19 + 7 unequal charges on the sphere S² with the Coulomb repulsion 1/r

26 classical particles lie on the unit sphere in ℝ³: 19 of kind A with charge q = 1 and 7 of kind B with charge q = 10. A pair at chord distance r has the energy qq′ times 1/r. Enclose the lowest total energy E₀.

Bounds are rounded outwards (lower ones down, upper ones up). Unless stated otherwise, gaps come from the printed bounds.

With t = x·y = 1 − r²/2, two unit charges have f(t) = 1/(2 − 2t)^(1/2). The zonal polynomials of S² are P₁ = t, P₂ = (3t² − 1)/2, P₃ = (5t³ − 3t)/2, P₄ = (35t⁴ − 30t² + 3)/8, … By the addition theorem, Σ_ij z_i z_j P_k(t_ij) ≥ 0 for any weights z.

First take z = q. Then any h = Σ c_k P_k ≤ f with c₁, c₂, … ≥ 0 gives E₀ ≥ [7921c₀ − 719h(1)]/2, as Σq = 89 and Σq² = 719. That is the Delsarte–Yudin problem for M = 7921/719 ≈ 11.017 equal particles. If their low multipoles vanished, a particle's partners would have Σ t^j = M⟨t^j⟩ − 1, with the uniform average ⟨t^j⟩, that is −1, 2.6722, −1, 1.2033, −1, … The best h of degree m touches f at the nodes t of their Gauss or Radau rule, with weights w, and proves 359.5 Σ w f. The table uses the unrounded t and w.
m | t (w) | f(t) | lower bound
1 | −0.100 (10.02) | 0.6743 | 2427
2 | −1 (2.41), 0.185 (7.61) | 0.5000, 0.7835 | 2575
3 | −0.651 (4.59), 0.366 (5.43) | 0.5503, 0.8881 | 2640.8
4 | −1 (0.82), −0.488 (4.4), 0.410 (4.8) | 0.5000, 0.5796, 0.9204 | 2651.6

A single h touches f at the same t for all pairs, whatever their charges. Instead give pairs of the kinds a and b their own h_ab = c_ab + Σ G_k[a, b] P_k ≤ f. If the matrices G_k are positive semidefinite, each multipole term T_k = ½ Σ_ij q_i q_j G_k[a_i, a_j] P_k(t_ij) is nonnegative, and E is a constant plus Σ_pairs qq′(f − h_ab) + Σ T_k. A certificate of degree 4, checked in interval arithmetic, is
h_AA = 0.8428 + 0.665 P₁ + 0.473 P₂ + 0.346 P₃ + 0.193 P₄
h_AB = 0.8426 + 0.562 P₁ + 0.326 P₂ + 0.158 P₃ + 0.05 P₄
h_BB = 0.8126 + 0.475 P₁ + 0.225 P₂ + 0.076 P₃ + 0.013 P₄
The G_k pass an exact positivity test, with determinants 3.1×10⁻⁵, 0.00015, 0.0013, 9.0×10⁻⁶. The constant is qq′c_ab for each pair, less ½q² Σ_k G_k[a, a] for each particle:
E₀ ≥ 171 × 0.8428 + 1330 × 0.8426 + 2100 × 0.8126 − 9.5 × 1.677 − 350 × 0.789 = 2679.1553.

Semidefinite programs give the best certificates. The middle columns are the dual optimum's nearest shell with at least 0.05 partners, as t (partners), and are uncertified.
degree | A around A | A around B | B around B | lower bound | seconds
1 | 0.067 (18) | −0.037 (19) | −0.153 (6) | 2431 | 0.08
2 | 0.42 (15.38) | 0.275 (13.71) | 0.098 (4.71) | 2583 | 0.1
4 | 0.77 (9.49) | 0.541 (7.31) | 0.25 (3.64) | 2680.0 | 0.2
6 | 0.85 (5.35) | 0.588 (7.28) | 0.231 (3.59) | 2693.3 | 0.3
9 | 0.891 (1.81) | 0.654 (7.33) | 0.216 (2.66) | 2701.67 | 0.4
15 | 0.887 (1.74) | 0.663 (6.89) | 0.251 (2.05) | 2702.57 | 0.8
24 | 0.887 (1.74) | 0.663 (6.89) | 0.251 (2.05) | 2702.57 | 1.5

The best of 800 numerical descents (point group C1) has its nearest pairs in these ranges (up to four in a row).
pairs | t (partners) | energy of all such pairs
A around A | 0.91 to 0.82 (2.42), 0.72 to −0.41 (10.74), −0.47 to −1 (4.84) | 154.51
A around B | 0.7 to 0.63 (5.86), 0.47 to 0.46 (0.43), 0.39 to 0.04 (3), −0.04 to −0.18 (1.43) | 1095.36
B around B | 0.3 to 0.26 (2.29), −0.01 to −0.12 (1.71), −0.45 (0.29), −0.68 (0.29) | 1453.89
So 2702.57 ≤ E₀ ≤ 2703.76. Relative to the correlation energy (the 897.2 saved over random positions), the gap is 5.8% with a single h of degree 4, and with matrices 30% at degree 1, 13% at 2, 2.6% at 4, 1.2% at 6, 0.23% at 9, 0.13% at 15 and 0.13% at 24.

From unrounded values, the last gap comes from T₂ (24%), f − h on AB pairs (14%), T₃ (13%), T₁ (12%) and other terms, each no larger (37% in all). In the degree-24 certificate, the top eigenvectors of G₁, G₂, …, times the charges, weight a B 7.8, 5.92, 3.95, 2.07, 0.47, −0.75, −1.43, −1.57 times as much as an A, against the charge ratio 10.